Five electrons on a sphere around a monopole

Five electrons move on a continuous sphere of radius R = 1 bohr, pierced evenly by three flux quanta (all Landau levels, no Zeeman term). In units of R and ħ²/mR², and with kinetic momenta π, H = Σ½πᵢ² + ΣV over ten pairs, with V = 1/r along the chord r. E is the lowest level with S = 1/2, L = 7/2.

Bounds are rounded outwards (lower ones down, upper ones up). Gaps come from the printed numbers.

Shells l = 3/2, 5/2, 7/2, 9/2, … have energies 0.75, 3.25, 6.75, 11.25, … This symmetry first occurs in the configuration (3/2)⁵, and has 1, 6, 19, 7, 26, 40, 17, … multiplets at kinetic energies 3.75, 6.25, 8.75, 9.75, 11.25, 12.25, 13.75, … So r ≤ 2 gives E ≥ 3.75 + 10 × 0.5 = 8.75.

In Legendre polynomials 1/r = ΣPₖ and r = 4/3 − (4/5)P₁ − (4/21)P₂ − (4/45)P₃ − … By exchange symmetry and angular momentum J, that state and the first of some other symmetries have these numbers of pairs.
pair | J | ⟨1/r⟩ = ⟨P₀⟩ + ⟨P₁⟩ + … | ⟨r⟩ | S = 1/2, L = 7/2 | S = 1/2, L = 5/2 | S = 3/2, L = 3/2 | S = 1/2, L = 3/2
(3/2)², antisymmetric | 0 | 1 − 3/5 + 1/5 − 1/35 = 4/7 | 16/9 | 3/4 | 3/4 | 5/4 | 2
(3/2)², antisymmetric | 2 | 1 − 3/25 − 3/25 − 1/175 = 132/175 | 2288/1575 | 21/4 | 21/4 | 25/4 | 4
(3/2)², symmetric | 1 | 1 − 11/25 + 1/25 + 3/175 = 108/175 | 176/105 | 3/4 | 29/20 | 3/4 | 6/5
(3/2)², symmetric | 3 | 1 + 9/25 + 1/25 + 1/1225 = 1716/1225 | 2288/2205 | 13/4 | 51/20 | 7/4 | 14/5
For S = 1/2, L = 7/2, first order is 3.75 + 1 × (0.4286 + 3.9600 + 0.4629 + 4.5527), so E ≤ 13.155. Bazley's V ≥ Π(ΠV⁻¹Π)⁻¹Π, with Π projecting on this configuration, puts 1/⟨r⟩ for ⟨1/r⟩, giving 3.75 + 1 × (0.4219 + 3.6140 + 0.4474 + 3.1321) ≈ 11.365, but the untouched levels start at 6.25, so only that much is proved.

Projecting V + c on all products under a kinetic cut leaves the others above cut − 10c. For example 1/(V + 0.5) ≈ 0.773 − 0.318P₁ − 0.137P₂ − 0.0748P₃ − … Against Rayleigh–Ritz there, relative to the Coulomb shift 8.84:
cut | multiplets | c | lower | upper | gap | time
8.75 | 7 | 0 | 8.750 | 12.842 | 46% | 30 ms
9.75 | 26 | 0 | 9.750 | 12.715 | 34% | 70 ms
12.25 | 59 | 0 | 12.056 | 12.677 | 7.0% | 0.17 s
14.75 | 122 | 0.2 | 12.188 | 12.618 | 4.9% | 0.33 s
18.25 | 353 | 0.5 | 12.274 | 12.585 | 3.5% | 1.6 s
At the last cut c = 0 would give 12.234. Altogether 12.274 ≤ E ≤ 12.585. In the trial state's main configurations, the projected (and trial) state has weight 0.914 (0.876) in (3/2)⁵, 0.068 (0.088) in (3/2)⁴(5/2), 0.012 (0.022) in (3/2)³(5/2)², 0.003 (0.006) in (3/2)³(5/2)(7/2) and 0.002 (0.004) in (3/2)⁴(7/2), and its pairs average P₁ ≈ −0.091 (−0.098), P₂ ≈ −0.044 (−0.053) and P₃ ≈ −0.006 (−0.011).

The same method encloses those other symmetries' lowest levels.
symmetry | first in | first order | lowest level | against E
S = 1/2, L = 5/2 | (3/2)⁵ | 3.75 + 1 × (0.4286 + 3.9600 + 0.8949 + 3.5721) ≈ 12.606 | [11.84, 12.19] | 0.084 to 0.745 below
S = 3/2, L = 3/2 | (3/2)⁵ | 3.75 + 1 × (0.7143 + 4.7143 + 0.4629 + 2.4514) ≈ 12.093 | [11.60, 11.80] | 0.474 to 0.985 below
S = 1/2, L = 3/2 | (3/2)⁵ | 3.75 + 1 × (1.1429 + 3.0171 + 0.7406 + 3.9223) ≈ 12.573 | [11.81, 12.18] | 0.094 to 0.775 below